LiH₂⁴⁺ as a symmetric line: a lower bound from the local energy, built term by term

An electron moves around these fixed nuclei, with positions (x, y, z) in bohr:
  1: charge 3 at (0, 0, 0)
  2: charge 1 at (0, 0, 1)
  3: charge 1 at (0, 0, −1)
E is the ground-state energy. In atomic units, without the constant repulsion between the nuclei, H = −∇²/2 + V, where V is the sum over the nuclei of −(charge)/(distance from the nucleus). Write Δ for ∇².
A variational calculation with many Gaussians gives E ≈ −6.501 (computed). The task is to prove a lower bound without a basis set.

Terms that are alike share a coefficient, and are written as sums:
  Σ is over all the nuclei
  Σ_A is over nucleus 1
  Σ_B is over nuclei 2 and 3
  Σ_K is over the pairs (1, 2) and (1, 3), 1.0 apart
  Σ_L is over the pair (2, 3), 2.0 apart
  Σ_T is over the triple (1, 2, 3)
Inside a sum, a, b and d are the electron's distances from the first, second and third nucleus. So |∇a| = 1 and Δa = 2/a, and c = ∇a·∇b is the cosine of the angle between the directions to the two nuclei. Also r² = x² + y² + z².

The local energy of φ = exp(−S) is
  W = Hφ/φ = V + ΔS/2 − |∇S|²/2.
For any state ψ, integration by parts gives ⟨ψ|H − W|ψ⟩ = ∫|∇ψ − ψ∇φ/φ|²/2 ≥ 0, so E ≥ inf W (Barta's inequality). Here S must be finite inside the region. It may have cusps, but no kink across a surface, which would add a delta function to W. W is concave in the coefficients of S, so optimizing them is a convex problem with one constraint for each configuration, and only a few constraints are active. Adding a multiple of f to S changes W at the rate Δf/2 − ∇S·∇f. It can raise the best bound by at most its coefficient times the sum of these rates, weighted by the active constraints' Lagrange multipliers. Limits are for ε → 0⁺. Where W diverges, the constraint is that its leading coefficient is not negative, and the rates are those of that coefficient. The rates use the printed coefficients. Multipliers and optimized values are only computed. The multipliers add up to 1, apart from those where W diverges, and negligible ones are left out. “Proved” means that W ≥ the bound was verified for all configurations by interval arithmetic on boxes, with 1/r as a coordinate far away, and with each pole bounded through its coefficient. Proved bounds are rounded down, and the gaps and their percentages come from the bounds and E as printed.

Start with S = α Σ_A(a) + β Σ_B(a), a product of orbitals on all the nuclei. W's poles at the nuclei must not be negative, so α ≥ 3 and β ≥ 1. But far away all the ∇a are parallel, so |∇S|² tends to at least 25, and the best bound is only −25/2. S needs each cusp only near its own nucleus.

Each new term comes from a scan of simple ones, with additive constants sized from the variational calculation. Every candidate in turn is added, with all the coefficients roughly optimized, and one is picked by how close its bound comes to the computed E, with a penalty for a long formula. The other candidates shown are sampled afterwards, favouring those that gain, but leaving out any that beat it or nearly tie. Pairs of the candidates shown are tried too, though some may be skipped. A pair is kept only if it looks clearly better than those tried that include the term picked and have no tiny coefficient. These tries are reported only when they are adopted.

Round 1. About 140 candidates are tried for a term γf, including these:
  f = ln(30 Σ_A(exp(−1.5a)) + Σ_B(exp(−1.5a))).
  f = ln(Σ(exp(−4a))), for which, with m for the sum, ∇m = Σ((−4 exp(−4a))∇a), Δm = Σ((16 − 8/a) exp(−4a)) and Δf = Δm/m − |∇m|²/m².
  f = Σ_L((a − b)²), Δf = Σ_L(12 − 4a/b − 4b/a − 4c).
  f = z²/(0.5 + r²), Δf = 2/(0.5 + r²) − 14z²/(0.5 + r²)² + 8r²z²/(0.5 + r²)³.
With all the coefficients optimized again:
  f | best γ | bound
  ln(30 Σ_A(exp(−1.5a)) + Σ_B(exp(−1.5a))) | −4.7 | −6.56
  ln(Σ(exp(−4a))) | −0.21 | −6.76
  Σ_L((a − b)²) | −0.20 | −7.13
  z²/(0.5 + r²) | no gain (meaning under about 1% of what is left to gain)
Keep ln(30 Σ_A(exp(−1.5a)) + Σ_B(exp(−1.5a))), so that S = α Σ_A(a) + β Σ_B(a) + γ ln(30 Σ_A(exp(−1.5a)) + Σ_B(exp(−1.5a))).
With γ = −4.71, β = 0.11 and α = −3.96, E ≥ −6.562 is proved, which leaves a gap of 0.061 to the computed E.
At the optimum, the active constraints are:
  (1) (0.34, 0, 0), 0.34 from nucleus 1: multiplier 0.95
  (2) (0.18, 0, 1.04), 0.18 from nucleus 2: multiplier 0.05
  (3) (ε, 0, 0), on nucleus 1: εW → α − 1.48γ − 3 (to three digits), multiplier 0.18

Round 2. About 140 candidates are tried for a term δf, including these:
  f = ln(Σ(exp(−1.5a))), for which, with m for the sum, ∇m = Σ((−1.5 exp(−1.5a))∇a), Δm = Σ((2.25 − 3/a) exp(−1.5a)) and Δf = Δm/m − |∇m|²/m².
  f = Σ_B(a²/(1 + a)), Δf = Σ_B(6/(1 + a) − 6a/(1 + a)² + 2a²/(1 + a)³).
  f = 1/Σ(a), for which, with m for the sum, ∇m = Σ((1)∇a), Δm = Σ(2/a) and Δf = 2|∇m|²/m³ − Δm/m².
  f = Σ_K(a/(1 + b)), Δf = Σ_K(2/(a(1 + b)) − 2a/(b(1 + b)²) − 2c/(1 + b)² + 2a/(1 + b)³).
  f = Σ_T(abd/(a + b + d)³).
With all the coefficients optimized again:
  f | rates at (1), (2), (3) | weighted sum | best δ | bound
  ln(Σ(exp(−1.5a))) | 0.67, −3.1, −1.0 | 0.30 | 0.098 | −6.542
  Σ_B(a²/(1 + a)) | 0.17, −0.30, 0 | 0.15 | 0.35 | −6.532
  1/Σ(a) | 0.22, 0.22, −0.25 | 0.18 | 0.36 | −6.505
  Σ_K(a/(1 + b)) | −0.19, −4.3, 1.0 | −0.22 | −0.20 | −6.534
  Σ_T(abd/(a + b + d)³) | −0.092, 0.14, 0.12 | −0.059 | −0.37 | −6.547
Keep 1/Σ(a), so that S = α Σ_A(a) + β Σ_B(a) + γ ln(30 Σ_A(exp(−1.5a)) + Σ_B(exp(−1.5a))) + δ/Σ(a).
With δ = 0.36, γ = −5, β = 0.1208 and α = −4.2987, E ≥ −6.5047 is proved, which leaves a gap of 0.0037.

In all, S = −4.2987 Σ_A(a) + 0.1208 Σ_B(a) − 5 ln(30 Σ_A(exp(−1.5a)) + Σ_B(exp(−1.5a))) + 0.36/Σ(a)
gives E ≥ −6.5047. The gap is 0.057% of the binding energy, −E.